Frustrating spins 1/2 and 1 on a triangulated polyhedron with 8 vertices

Sites 1, 2, 3, 5, 6, 8 have spin s = 1; sites 4, 7 have spin s = 1/2. H = Σ J Sᵢ·Sⱼ over 18 bonds:
J = 1 on 1–7, 2–4, 2–7, 3–4, 3–7, 4–5, 4–8, 5–7, 6–7, 7–8
J = −1 on 1–2, 1–3, 2–3, 5–6, 5–8, 6–8
J = x on 2–5, 3–8
As x rises from 0, bound the first point x* at which the ground state's total spin changes.

Bounds are rounded outwards (lower ones down, upper ones up), and the intercepts and slopes of the states' lines are rounded up. Percentages come from the printed bounds.

Write H = A + xB. For x ≤ 0, Lieb–Mattis applies to the sublattices {1,2,3,5,6,8} and {4,7}, of spins 6×1 = 6 and 2×1/2 = 1, so S = 5. Let E be the lowest energy with S = 5, and F that of the other 7 sectors. Certified diagonalization (<0.1 s) gives, at x = 0:
S | multiplets | energy ≥ | slope ⟨B⟩ ≤
1 | 127 | −8.632 | −1.734
2 | 145 | −9.460 | −1.039
3 | 113 | −10.286 | −0.175
4 | 64 | −11.108 | 0.844
5 | 26 | −11.927 | 2.000
6 | 7 | −7.579 | 2.001
7 | 1 | −1.001 | 2.001
The one sector left out has energy ≥ −7.804.

Split B into solvable pieces:
  S₂·S₅ ≥ −1×(1 + 1) = −2; likewise S₃·S₈
So B ≥ −2×2 = −4. By Weyl, F ≥ −11.108 − 4x while E's state at x = 0 gives E ≤ −11.926 + 2x, so x* ≥ 0.818/6 ≥ 0.136.

E and F are concave, so they lie above their chords and below their states' lines ⟨A⟩ + x⟨B⟩. The spin holds while one of E's lines is under F's chords, and has changed once one of F's lines is under E's chords. A coarse scan first finds the spin changed at x = 1, so start there.
x = 1: E ≥ −9.927 with line −11.926 + 2x, and F ≥ −10.903 (S = 2) with line −9.098 − 1.804x.
  −11.926 + 2x minus F's chord is −0.818 at 0 and 0.977 at 1, so x* ≥ 1×0.818/1.795 ≥ 0.45.
  S = 4's line from x = 0, −11.107 + 0.844x, minus E's chord is 0.82 at 0 and −0.336 at 1, so x* ≤ 1×0.82/1.156 ≤ 0.71.
x = 0.6: E ≥ −10.727 with line −11.926 + 2x, and F ≥ −10.714 (S = 4) with line −11.01 + 0.496x.
  [0, 0.6] is safe: at worst, at 0.6, −10.726 < −10.714.
  −11.926 + 2x minus F's chord is −0.012 at 0.6 and 0.977 at 1, so x* ≥ 0.6 + 0.4×0.012/0.989 ≥ 0.6048.
  −11.01 + 0.496x minus E's chord is 0.0146 at 0.6 and −0.587 at 1, so x* ≤ 0.6 + 0.4×0.0146/0.6016 ≤ 0.6098.
x = 0.612: E ≥ −10.7022 with line −11.9261 + 2x, and F ≥ −10.7072 (S = 4) with line −11.0069 + 0.4899x.
  −11.9261 + 2x minus F's chord is −0.0121 at 0.6 and 0.0051 at 0.612, so x* ≥ 0.6 + 0.012×0.0121/0.0172 ≥ 0.6084.
  −11.0069 + 0.4899x minus E's chord is 0.01404 at 0.6 and −0.0048812 at 0.612, so x* ≤ 0.6 + 0.012×0.01404/0.0189212 ≤ 0.6090.

So 0.6084 ≤ x* ≤ 0.6090. The width is 0.099% of the lower end, and Weyl's bound reached 22% of that end. To first order in x, S = 4 would cross at (−11.108 + 11.927)/(2 − 0.844) ≈ 0.708. Classical spins start to cant near 0.600. Further diagonalization finds a ground state with S = 4 at x = 0.611; S = 2 at x = 1; S = 1 at x = 1.5 and 2; S = 0 at x = 3, 5 and 10.